Ranking eight arrangements of He₃H₂⁶⁺ at R = 1.5 bohr

Two electrons (three for doublets and quartets) move in the continuum around fixed charges Z = 2, 2, 2, 1 and 1. In atomic units Ĥ is the sum of h = −∇²/2 − ΣZ/r for each electron and the Coulomb energies among the electrons and among the centres. With R = 1.5, the shapes are:
(a) H(1), He(1), He(2), He(3) and H(2) lie on a line in that order, with spacing R (D∞h)
(b) He(1), H(1), He(2), H(2) and He(3) lie on a line in that order, with spacing R (D∞h)
(c) He(1), H(1), He(2), He(3) and H(2) lie on a line in that order, with spacing R (C∞v)
(d) He(1), He(2), H(1), H(2) and He(3) lie on a line in that order, with spacing R (C∞v)
(e) He(1), He(2), H(1), He(3) and H(2) lie on a line in that order, with spacing R (C∞v)
(f) He(1), He(2), He(3), H(1) and H(2) lie on a line in that order, with spacing R (C∞v)
(g) H(1) and H(2) are the poles of a trigonal bipyramid with every edge R, and He(1), He(2) and He(3) go round its equator (D3h)
(h) He(2), H(1), He(3) and H(2) go round a square, at a distance R from He(1) at its centre (D2h, in the xy plane, with He(1) at (0, 0, 0), He(2) at (1.50, 0, 0) and H(1) at (0, 1.50, 0))
How are their lowest singlets, triplets, doublets and quartets ordered?

Bounds are rounded outwards (lower ones down, upper ones up). Widths come from the printed bounds.

Each shape's own Coulomb energy, and certified bounds on its lowest one-electron levels, are:

shape | centres' energy | lower bounds on the levels of h
(a) | 2·2/1.5 + 2·4/1.5 + 2·2/3 + 4/3 + 2·2/4.5 + 1/6 ≈ 11.722 | 1σg −5.498, 1σu −4.861, 2σg −4.348
(b) | 4·2/1.5 + 1/3 + 2·4/3 + 2·2/4.5 + 4/6 ≈ 9.889 | 1σg −4.703, 1σu −4.037, 2σg −3.972
(c) | 3·2/1.5 + 4/1.5 + 2·2/3 + 4/3 + 1/4.5 + 4/4.5 + 2/6 ≈ 10.778 | 1σ −5.177, 2σ −4.446, 3σ −4.055
(d) | 1/1.5 + 2·2/1.5 + 4/1.5 + 3·2/3 + 2/4.5 + 4/4.5 + 4/6 = 10 | 1σ −4.879, 2σ −4.004, 3σ −3.899
(e) | 3·2/1.5 + 4/1.5 + 1/3 + 2/3 + 4/3 + 2/4.5 + 4/4.5 + 2/6 ≈ 10.667 | 1σ −4.984, 2σ −4.491, 3σ −4.055
(f) | 1/1.5 + 2/1.5 + 2·4/1.5 + 2·2/3 + 4/3 + 2·2/4.5 + 2/6 ≈ 11.222 | 1σ −5.406, 2σ −4.758, 3σ −4.079
(g) | 6·2/1.5 + 3·4/1.5 + 1/2.449 ≈ 16.408 | 1a₁′ −6.787, 1e′ −5.416, 1a₂″ −4.596
(h) | 2·2/1.5 + 2·4/1.5 + 4·2/2.121 + 1/3 + 4/3 ≈ 13.438 | 1ag −6.064, 1b₃u −5.000, 2ag −4.480

The electrons' repulsion is positive, so filling those levels gives a lower bound, called bare. Bazley's bound restores part of the repulsion, by the Cauchy–Schwarz inequality 1/r₁₂ ≥ (Q r₁₂ Q)⁻¹ on a set Q of orbital pairs. Correlated Gaussians give the upper bound. If that lies below Bazley's bound ρ on the next level of the same symmetry (or a later one, if several are treated together), their residual, weighted by the inverse kinetic energy, gives a third lower bound (Temple and Lehmann). The lowest singlet has no node and so is totally symmetric, while for other spins the lower bounds are taken over every symmetry and Gaussians are tried in the likeliest. The leading configurations' weights are uncertified. Energies below include the centres' own, unrounded. Each enclosure's width is divided by the difference between the table's highest and lowest upper bounds, and braces group chains of overlapping enclosures.

singlet | lowest found | bare | Bazley | best enclosure | width
(a) | ¹Σg⁺ (1σg)² 88% | 0.726 | 1.567 | [1.6111899, 1.6112445] | 0.0021%
(b) | ¹Σg⁺ (1σg)² 57% | 0.482 | 1.381 | [1.417530, 1.417613] | 0.0032%
(c) | ¹Σ⁺ (1σ)² 91% | 0.423 | 1.299 | [1.358877, 1.359688] | 0.031%
(d) | ¹Σ⁺ (1σ)² 91% | 0.242 | 1.178 | [1.23096, 1.23253] | 0.061%
(e) | ¹Σ⁺ 1σ 2σ 74% | 0.698 | 1.489 | [1.49775, 1.50188] | 0.16%
(f) | ¹Σ⁺ (1σ)² 90% | 0.410 | 1.256 | [1.303852, 1.304452] | 0.023%
(g) | ¹A₁′ (1a₁′)² 97% | 2.834 | 3.773 | [3.816412, 3.816605] | 0.0075%
(h) | ¹Ag (1ag)² 93% | 1.309 | 2.303 | [2.358302, 2.358670] | 0.014%

So (d) < (f) < (c) < (b) < (e) < (a) < (h) < (g), with (d) the lowest of these by at least 0.071322. Of 28 comparisons with the upper bounds, the bare bounds settle 9, Bazley's 27 and the best 28. Without the centres' energy the order is (g) < (h) < (a) < (f) < (c) < (e) < (d) < (b).

triplet | lowest found | bare | Bazley | best enclosure | width
(a) | ³Σu⁺ 1σg 1σu 97% | 1.363 | 1.869 | [1.8792948, 1.8793242] | 0.00085%
(b) | ³Σu⁺ 1σg 1σu 98% | 1.148 | 1.521 | [1.530694, 1.530842] | 0.0043%
(c) | ³Σ⁺ 1σ 2σ 87% | 1.154 | 1.702 | [1.71914, 1.72266] | 0.10%
(d) | ³Σ⁺ 1σ 3σ 83% | 1.117 | 1.443 | [1.45923, 1.46101] | 0.052%
(e) | ³Σ⁺ 1σ 2σ 98% | 1.191 | 1.523 | [1.528237, 1.528703] | 0.014%
(f) | ³Σ⁺ 1σ 2σ 98% | 1.058 | 1.591 | [1.605683, 1.606082] | 0.012%
(g) | ³E′ 1a₁′ 1e′ over 99% | 4.205 | 4.884 | [4.901153, 4.901800] | 0.019%
(h) | ³B₃u 1ag 1b₃u 98% | 2.373 | 2.955 | [2.963116, 2.963299] | 0.0053%

So (d) < (e) < (b) < (f) < (c) < (a) < (h) < (g), with (d) the lowest of these by at least 0.067227. Of 28 comparisons with the upper bounds, the bare bounds settle 13, Bazley's 27 and the best 28. Without the centres' energy the order is (g) < (h) < (a) < (f) < (e) < (c) < (d) < (b).

doublet | lowest found | bare | Bazley | best enclosure | width
(d) | ²Σ⁺ | −3.762 | −2.275 | [−2.2455, −2.2026] | 2.0%
(e) | ²Σ⁺ | −3.793 | −2.211 | [−2.2015, −2.1414] | 2.8%
(f) | ²Σ⁺ | −4.348 | −2.272 | [−2.272, −2.172] | 4.6%
(g) | ²E′ | −2.582 | −0.143 | [−0.0874, −0.0443] | 2.0%

No doublet was sought for (a), (b), (c) or (h). For the others {(f), (d), (e)} < (g). Within braces, (d) lies below (e). Of 6 comparisons with the upper bounds, the bare bounds settle 0, Bazley's 3 and the best 4. Without the centres' energy the order is (g) < (f) < (e) < (d).

quartet | lowest found | bare | Bazley | best enclosure | width
(d) | ⁴Σ⁺ | −2.782 | −1.753 | [−1.7380, −1.7128] | 0.99%
(e) | ⁴Σ⁺ | −2.864 | −1.662 | [−1.6508, −1.6360] | 0.58%
(f) | ⁴Σ⁺ | −3.021 | −1.478 | [−1.4496, −1.4301] | 0.77%
(g) | ⁴A₂′ | −1.211 | 0.782 | [0.82623, 0.82984] | 0.14%

No quartet was sought for (a), (b), (c) or (h). For the others (d) < (e) < (f) < (g), with (d) the lowest of these by at least 0.0620. Of 6 comparisons with the upper bounds, the bare bounds settle 3, Bazley's 6 and the best 6. Without the centres' energy the order is (g) < (f) < (e) < (d).